One electron on the bare nuclei of C₄H₆N₂ (SMILES Cc1ncc[nH]1)

The 12 nuclei of C₄H₆N₂ are fixed by this idealized Z-matrix, in bohr and degrees:
C1
C2 C1 2.8
N3 C2 2.5 C1 127
C4 N3 2.6 C2 106 C1 180
C5 C4 2.6 N3 111 C2 0
N6 C5 2.6 C4 105 N3 0
H7 C1 2.05 C2 111 N3 −120
H8 C1 2.05 C2 111 N3 120
H9 C1 2.05 C2 111 N3 0
H10 C4 2.05 N3 121 C2 180
H11 C5 2.05 C4 133 N3 180
H12 N6 1.9 C2 126 C1 0
One nonrelativistic electron in ℝ³ has H = −½Δ − Σ Zᵢ/rᵢ in atomic units. We enclose the deepest levels of this ion, C₄H₆N₂⁴³⁺.

Bounds are rounded outwards (lower ones down, upper ones up). Percentages come from the printed numbers.

Near a nucleus Z, the other 11 attract by Φ + U₁ + U₂ + …, where the multipole Uₗ has the angular mean square (Mₗrˡ)²/(2l+1), so M₁ is the field. Its 1s level should be near e = −Z²/2 − Φ. Distances are shown rounded, but all sums use them unrounded.
C1: Φ = 6/2.8 + 7/4.75 + 6/6.82 + 6/6.90 + 7/4.76 + 3×1/2.05 + 1/8.67 + 1/8.74 + 1/5.32 ≈ 8.718, so e ≈ −26.718. The fields, 0.77 from C2, 0.31 from N3, 0.31 from N6, 0.24 from H7 and 7 more, combine to M₁ = 1.36; M₂ = 0.299 and M₃ = 0.216.
C2: Φ = 6/2.8 + 7/2.5 + 6/4.07 + 6/4.22 + 7/2.63 + 3×1/4.02 + 1/6.02 + 1/6.17 + 1/4.05 ≈ 11.825, so e ≈ −29.825. The fields, 1.1 from N3, 1.0 from N6, 0.77 from C1, 0.36 from C4 and 7 more, combine to M₁ = 1.02; M₂ = 0.680 and M₃ = 0.322.
N3: Φ = 6/4.75 + 6/2.5 + 6/2.6 + 6/4.29 + 7/4.21 + 2×1/6.07 + 1/5.04 + 1/4.06 + 1/6.30 + 1/6.03 ≈ 10.136, so e ≈ −34.636. The fields, 0.96 from C2, 0.89 from C4, 0.40 from N6, 0.33 from C5 and 7 more, combine to M₁ = 1.94; M₂ = 0.512 and M₃ = 0.237.
C4: Φ = 6/6.82 + 6/4.07 + 7/2.6 + 6/2.6 + 7/4.13 + 2×1/7.91 + 1/7.51 + 1/2.05 + 1/4.27 + 1/5.97 ≈ 10.325, so e ≈ −28.325. The fields, 1.0 from N3, 0.89 from C5, 0.41 from N6, 0.36 from C2 and 7 more, combine to M₁ = 1.79; M₂ = 0.545 and M₃ = 0.261.
C5: Φ = 6/6.90 + 6/4.22 + 7/4.29 + 6/2.6 + 7/2.6 + 2×1/7.67 + 1/8.22 + 1/4.19 + 1/2.05 + 1/4.03 ≈ 10.281, so e ≈ −28.281. The fields, 1.0 from N6, 0.89 from C4, 0.38 from N3, 0.34 from C2 and 7 more, combine to M₁ = 1.82; M₂ = 0.542 and M₃ = 0.255.
N6: Φ = 6/4.76 + 6/2.63 + 7/4.21 + 6/4.13 + 6/2.6 + 2×1/5.37 + 1/6.45 + 1/6.13 + 1/4.08 + 1/1.9 ≈ 10.434, so e ≈ −34.934. The fields, 0.89 from C5, 0.87 from C2, 0.40 from N3, 0.35 from C4 and 7 more, combine to M₁ = 1.57; M₂ = 0.543 and M₃ = 0.249.

Cutting space into disjoint balls and their exterior, with Neumann conditions, lowers every level. For a nucleus alone in a ball of radius d, the slopes of hydrogen's regular s and p solutions at Zd give floors, in units of Z²: N (d = 0.8) has its first two levels above −0.503×49 and −0.181×49; C (d = 0.9) has its first two levels above −0.504×36 and −0.183×36; H (d = 0.6) has no level under −2.557. In C2's ball the others attract by at most Σ Z/(distance − 0.9) ≈ 6/1.9 + 7/1.6 + 6/3.17 + 6/3.32 + 7/1.73 + 3×1/3.12 + 1/5.12 + 1/5.27 + 1/3.15, which rounds up to 17.0. The exterior's potential is harmonic, so it is lowest on some ball's surface. For each ball, here are that attraction, the floors under its first two levels, and the floor under the potential on its surface.
ball | others | first | second | surface
C1 | 11.9 | −30.1 | −18.5 | −18.6
C2 | 17.0 | −35.2 | −23.6 | −23.7
N3 | 13.5 | −38.2 | −22.4 | −22.3
C4 | 14.6 | −32.8 | −21.2 | −21.3
C5 | 14.5 | −32.7 | −21.1 | −21.2
N6 | 14.1 | −38.8 | −23.0 | −22.9
H12 (the worst H) | 13.5 | −16.1 | – | −15.2
So at most 6 levels lie under ρ = −23.7, set by C2's surface, and the ground energy is at least −38.8, against −968 for the united atom.

With that count, Temple's lower bound lies about σ²/(−23.7 − e) under the energy of a trial function with variance σ². A plain 1s has σ² ≈ M₁²/Z² + 9M₂²/2Z⁴ + 45M₃²/Z⁶. The factor 1 + Σ Uₗ(1/(lZ²) + r/((l+1)Z)), over l ≤ L, cancels those multipoles and gains about 9M₁²/4Z⁴ + 15M₂²/2Z⁶ + 525M₃²/8Z⁸.
C1: σ² ≈ 1.36²/36 + 0.299²/288 + 0.216²/1037 ≈ 0.052, and with every remainder bounded it is at most 0.053, costing 0.053/3.02 = 0.018. Polarizing gains 0.0032 + 1.4×10⁻⁵ + 1.8×10⁻⁶, and leaves σ² ≤ 0.00072, 0.00018, 0.00012 for L = 1, 2, 3.
C2: σ² ≈ 1.02²/36 + 0.680²/288 + 0.322²/1037 ≈ 0.031, and with every remainder bounded it is at most 0.031, costing 0.031/6.13 = 0.0051. Polarizing gains 0.0018 + 7.4×10⁻⁵ + 4.1×10⁻⁶, and leaves σ² ≤ 0.0020, 0.00017, 4.9×10⁻⁵ for L = 1, 2, 3.
N3: σ² ≈ 1.94²/49 + 0.512²/534 + 0.237²/2614 ≈ 0.077, and with every remainder bounded it is at most 0.078, costing 0.078/10.9 = 0.0072. Polarizing gains 0.0035 + 1.7×10⁻⁵ + 6.4×10⁻⁷, and leaves σ² ≤ 0.00072, 0.00013, 9.7×10⁻⁵ for L = 1, 2, 3.
C4: σ² ≈ 1.79²/36 + 0.545²/288 + 0.261²/1037 ≈ 0.090, and with every remainder bounded it is at most 0.091, costing 0.091/4.63 = 0.020. Polarizing gains 0.0056 + 4.8×10⁻⁵ + 2.7×10⁻⁶, and leaves σ² ≤ 0.0018, 0.00036, 0.00027 for L = 1, 2, 3.
C5: σ² ≈ 1.82²/36 + 0.542²/288 + 0.255²/1037 ≈ 0.093, and with every remainder bounded it is at most 0.094, costing 0.094/4.58 = 0.021. Polarizing gains 0.0058 + 4.7×10⁻⁵ + 2.5×10⁻⁶, and leaves σ² ≤ 0.0018, 0.00037, 0.00029 for L = 1, 2, 3.
N6: σ² ≈ 1.57²/49 + 0.543²/534 + 0.249²/2614 ≈ 0.051, and with every remainder bounded it is at most 0.051, costing 0.051/11.2 = 0.0046. Polarizing gains 0.0023 + 1.9×10⁻⁵ + 7.1×10⁻⁷, and leaves σ² ≤ 0.00074, 7.3×10⁻⁵, 4.5×10⁻⁵ for L = 1, 2, 3.

Lehmann's method treats the 6 functions together: if (H−λ)(H−ρ) is negative on the span of m of them, m levels lie between λ and ρ. Terms between sites are bounded by Cauchy–Schwarz. This and Ritz's upper bounds take 0.8 s of interval arithmetic. The table has each level's enclosure without polarization, its widths before rounding as L grows, and the best enclosure.
level | near | L=0 | widths at L=1, 2, 3 | best | width/Φ
1 | N6 | [−34.9382, −34.9336] | 7×10⁻⁵, 6×10⁻⁶, 4×10⁻⁶ | [−34.935978, −34.935973] | 5×10⁻⁵%
2 | N3 | [−34.6428, −34.6357] | 6×10⁻⁵, 1×10⁻⁵, 8×10⁻⁶ | [−34.639278, −34.639269] | 9×10⁻⁵%
3 | C2 | [−29.8303, −29.8252] | 0.0003, 3×10⁻⁵, 8×10⁻⁶ | [−29.827106, −29.827097] | 8×10⁻⁵%
4 | C4 | [−28.346, −28.325] | 0.0004, 0.0001, 0.0001 | [−28.33110, −28.33099] | 0.001%
5 | C5 | [−28.302, −28.281] | 0.0004, 0.0001, 0.0001 | [−28.28716, −28.28705] | 0.001%
6 | C1 | [−26.736, −26.718] | 0.0002, 6×10⁻⁵, 4×10⁻⁵ | [−26.72153, −26.72148] | 0.0006%

The N levels spread over at least 0.296, from N6 up to N3. The C levels spread over at least 3.10, from C2 up to C1. To more digits C5's e is in [−28.2812784, −28.2812783], so level 5 lies between 0.00577 and 0.00589 below it. The balls' −38.8 was 11% too low.